Bound states of a waveguide dead end with one lead

· A · · B
← C D E F
· · G · ·
H I J K ·
L · · · ·

The lettered columns are 1, 2, 1, 2 and 2 wide, and the rows, from the top, 3, 2, 1, 3 and 3 high. The arrow continues its row or column to infinity. With hard walls, bound the eigenvalues λₙ of −∇² below the continuum.

Bounds are rounded outwards (lower ones down, upper ones up). Gaps and binding energies come from the printed numbers.

The lead is 2 wide, so the continuum's edge is π²/4 = 2.467401. Hersch's method gives each shared border its own number p, and adds p∫ψ² over that border to the energy on one side and −p∫ψ² on the other, which changes nothing in total. Each piece then separates into intervals with these Robin coefficients at their ends (∞ at walls), and λ₁ is at least the lowest piece's level. The table gives each interval's two coefficients and its ground state, with rounded constants and coordinates measured within the piece, and adds up the exact levels, each rounded down.

piece | x ends: ground state | y ends: ground state | level ≥
A | (∞, ∞): sin(πx/2) | (−1.08, ∞): sinh(1.08(3−y)) | 2.467 − 1.160 = 1.307
B | (∞, ∞): sin(πx/2) | (−1.08, ∞): sinh(1.08(3−y)) | 2.467 − 1.160 = 1.307
C | (1.08, −0.38): sinh(0.203x + 0.19) | (∞, 1.08): sin(1.16y) | −0.042 + 1.346 = 1.304
D | (0.38, 1.07): cos(1.10x − 0.33) | (−0.44, ∞): sin(0.296(2−y)) | 1.215 + 0.087 = 1.302
E | (−1.07, 0.53): cosh(1.08(2−x) + 0.54) | (∞, ∞): sin(πy/2) | −1.166 + 2.467 = 1.301
F | (−0.53, ∞): sinh(0.213(2−x)) | (∞, 1.08): sin(1.16y) | −0.046 + 1.346 = 1.300
G | (∞, ∞): sin(πx) | (−2.91, 0.44): cosh(2.92(1−y) + 0.15) | 9.869 − 8.541 = 1.328
H | (∞, −0.86): sin(0.639x) | (2.92, ∞): sin(0.943(3−y)) | 0.408 + 0.889 = 1.297
I | (0.86, −0.09): sin(0.447x + 0.48) | (∞, ∞): sin(πy/3) | 0.199 + 1.096 = 1.295
J | (0.09, 0.35): cos(0.640x − 0.14) | (∞, 2.91): sin(0.943y) | 0.409 + 0.888 = 1.297
K | (−0.35, ∞): sin(0.460(2−x)) | (∞, ∞): sin(πy/3) | 0.211 + 1.096 = 1.307
L | (∞, ∞): sin(πx) | (∞, −2.92): sinh(2.92y) | 9.869 − 8.527 = 1.342

The lead at C, with p = −1.08, has π²/4 − 1.08² ≥ 1.301. So λ₁ ≥ 1.295.

Cutting off a lead 1.5 widths down with a Robin wall of coefficient κ leaves a tail that costs at least its threshold minus κ². So λₙ is at least the smaller of that and the cut region's n-th level, which finite elements bound by Lehmann–Goerisch. The same functions, with tails that decay at the rate κ, give upper bounds. Binding is the edge minus the upper bound.

n | κ | lower | upper | binding/edge | gap/binding
1 | 1.066 | 1.32929 | 1.32931 | 46.1% | 0.0018%
2 | 0.7164 | 1.95379 | 1.95391 | 20.8% | 0.023%
3 | 0.5448 | 2.17041 | 2.17043 | 12.0% | 0.0067%
4 | 0.3734 | 2.32782 | 2.32787 | 5.65% | 0.036%

Neumann cuts at the arrows' tails leave level 5 at or above 2.931, so exactly four levels lie below the edge. The maps give the trial probabilities in percent (uncertified), with the sign of ψ, or ± where both signs matter.

n = 1, with under 1% in the lead:
 · <1  ·  · <1
 · <1 <1 <1 <1
 ·  · <1  ·  ·
 3 45 32 20  ·
<1  ·  ·  ·  ·

n = 2, with 10% in the lead:
  · +15   ·   ·  <1
  · +58 +12  +4  +1
  ·   ·  <1   ·   ·
 <1  <1  <1  <1   ·
 <1   ·   ·   ·   ·

n = 3, with under 1% in the lead:
  ·  <1   ·   ·  <1
  ·  <1  <1  <1  <1
  ·   ·  <1   ·   ·
+10 +42 −10 −38   ·
 <1   ·   ·   ·   ·

n = 4, with 2% in the lead:
  ·  −1   ·   · +21
  ·  −3  +1 +22 +50
  ·   ·  <1   ·   ·
 <1  <1  <1  <1   ·
 <1   ·   ·   ·   ·